Casimir bounds for spins 1 on a polyhedron of 6 triangles and 4 hexagons

All 13 sites have spin s = 1. H = Σ J Sᵢ·Sⱼ over 21 bonds:
J = 2 on the path 1–2–…–9, 1–4, 1–10, 3–13, 5–8, 6–12, 9–11, 10–11, 11–12, 11–13
J = −1 on 2–4, 5–7, 9–10, 12–13
Bound E₀, the lowest of its 1,594,323 energies, by splitting H into solvable pieces.

Bounds, including those in the coupled state's steps, are rounded outwards (lower ones down, upper ones up). Gaps, the slack and its shares come from the printed numbers.

If H is a sum of pieces, E₀ is at least the sum of their lowest eigenvalues. S(A) sums the spins on the sites A, so S(A)² = Σ s(s+1) + 2Σ Sᵢ·Sⱼ. Two such spins of sizes a and b, coupled to c (written a ⊗ b → c), have S(A)·S(B) = [c(c+1) − a(a+1) − b(b+1)]/2. Images are under the 4 symmetries generated by (1 3)(6 8)(9 12)(10 13) and (1 6)(2 7)(3 8)(4 5)(9 13)(10 12).

Minimizing each bond, E₀ ≥ −17×2×1×(1 + 1) − 4×1×1 = −72. That would need S₁₁·S(9,10,12,13) = −4×2 = −8, below its minimum −5.

A star is a site with some of its neighbours. A linear program shares the couplings among stars:
  2 S₁₁·S(9,10,12,13) ≥ −2×1×(4 + 1) = −10
  2 S₁·S(2,4,10) ≥ −2×1×(3 + 1) = −8; likewise S₃·S(2,4,13), S₆·S(5,7,12) and S₈·S(5,7,9)
  −S₂·S₄ ≥ −1×1 = −1; likewise S₅·S₇
  2 S₄·S₅ ≥ −2×1×(1 + 1) = −4
  −S₉·S₁₀ ≥ −1×1 = −1; likewise S₁₂·S₁₃
So E₀ ≥ −10 − 4×8 − 2×1 − 4 − 2×1 = −50. Triangles such as S(1,2,4)² gain nothing. Bicliques such as S(1,3)·S(2,4) gain nothing.

Any state's mean energy bounds E₀ from above. A collinear state with 2, 4, 5, 7, 9, 10, 12, 13 down frustrates 4–5 and gives −16×2 − 4×1 + 2 = −34. In a coupled state Sᵢ acts as gᵢS(A) (projection theorem), with g = 1 at first. Joining A to B adds the energy K times the product S(A)·S(B), where K = Σ J gᵢgⱼ over the bonds between them:
  Align S(2,4,13) to 3: g = 1/3, inner bonds −1×1 = −1.
  Align S(5,7,12) to 3: g = 1/3, inner bonds −1×1 = −1.
  S(2,4,13) with S₃, 3 ⊗ 1 → 2: product (6 − 12 − 2)/2 = −4, K = 3×2×(1/3) = 2, energy −8; g scales by (12 − 4)/6 = 4/3 and −1/3.
  S(5,7,12) with S₆, 3 ⊗ 1 → 2: product (6 − 12 − 2)/2 = −4, K = 3×2×(1/3) = 2, energy −8; g scales by (12 − 4)/6 = 4/3 and −1/3.
  S(2,3,4,13) with S₁₀, 2 ⊗ 1 → 3: product (12 − 6 − 2)/2 = 2, K = 0, energy 0; g scales by (6 + 2)/12 = 2/3 and 1/3.
  S(5,6,7,12) with S₉, 2 ⊗ 1 → 3: product (12 − 6 − 2)/2 = 2, K = 0, energy 0; g scales by (6 + 2)/12 = 2/3 and 1/3.
  S₁ with S(2,3,4,10,13), 1 ⊗ 3 → 2: product (6 − 2 − 12)/2 = −4, K = 2×2×(8/27) + 2×(1/3) = 50/27, energy −200/27; g scales by (2 − 4)/6 = −1/3 and 4/3.
  S(5,6,7,9,12) with S₈, 3 ⊗ 1 → 2: product (6 − 12 − 2)/2 = −4, K = 2×2×(8/27) + 2×(1/3) = 50/27, energy −200/27; g scales by (12 − 4)/6 = 4/3 and −1/3.
  S(1,2,3,4,10,13) with S(5…9,12), 2 ⊗ 2 → 4: product (20 − 6 − 6)/2 = 4, K = 2×(32/81)×(32/81) − 1×(4/9)×(4/9) − 1×(32/81)×(32/81) = −272/6561, energy < −0.1658; g scales by 1/2 and 1/2.
  S(1…10,12,13) with S₁₁, 4 ⊗ 1 → 3: product (12 − 20 − 2)/2 = −5, K = 2×2×(2/9) + 2×2×(16/81) = 136/81, energy −680/81.
So E₀ ≤ −2×1 − 2×8 − 2×200/27 − 0.1658 − 680/81 < −41.375, with S = 3.

method | certified E₀ | relative gap to −44.424
21 bonds | ≥ −72.000 | 62%
+ 73 stars | ≥ −50.000 | 13%
+ 6 triangles | ≥ −50.000 | 13%
+ 2 bicliques | ≥ −50.000 | 13%
+ mixtures of S(A)², S(B)², S(A)·S(B) on pairs, ≤ 6 connected sites, stars or bicliques (0.2 s) | ≥ −49.280 | 11%
SDP, ⟨O†O⟩ ≥ 0 for O linear in the spins (26 moments, <0.1 s) | ≥ −70.291 | 58%
SDP, O quadratic (859 moments, 1 s) | ≥ −45.166 | 1.7%
collinear | ≤ −34.000 | 23%
coupled | ≤ −41.375 | 6.9%
matrix-product state (80 multiplets kept, S = 2, 2 s) | ≤ −44.424 | 0

Uncertified ⟨Sᵢ·Sⱼ⟩, averaged over images, in the matrix-product state (coupled state in brackets): −1.356 (−1.259) on 1–2, −1.151 (−1.259) on 1–4, −1.182 (−1.333) on 1–10, 0.926 (1.000) on 2–4, −0.999 (0.624) on 4–5, 0.805 (0.707) on 9–10, −1.182 (−1.049) on 9–11. The last split's slack, −44.424 + 50 = 5.576, divides among its pieces by how far their means in that state (from unrounded correlations) exceed their minima:
piece | mean | minimum | share with images
2 S₁·S(2,4,10) | −7.38 | −8 | 44%
2 S₄·S₅ | −2.0 | −4 | 36%
2 S₁₁·S(9,10,12,13) | −9.45 | −10 | 10%
−S₉·S₁₀ | −0.81 | −1 | 7%
−S₂·S₄ | −0.926 | −1 | 3%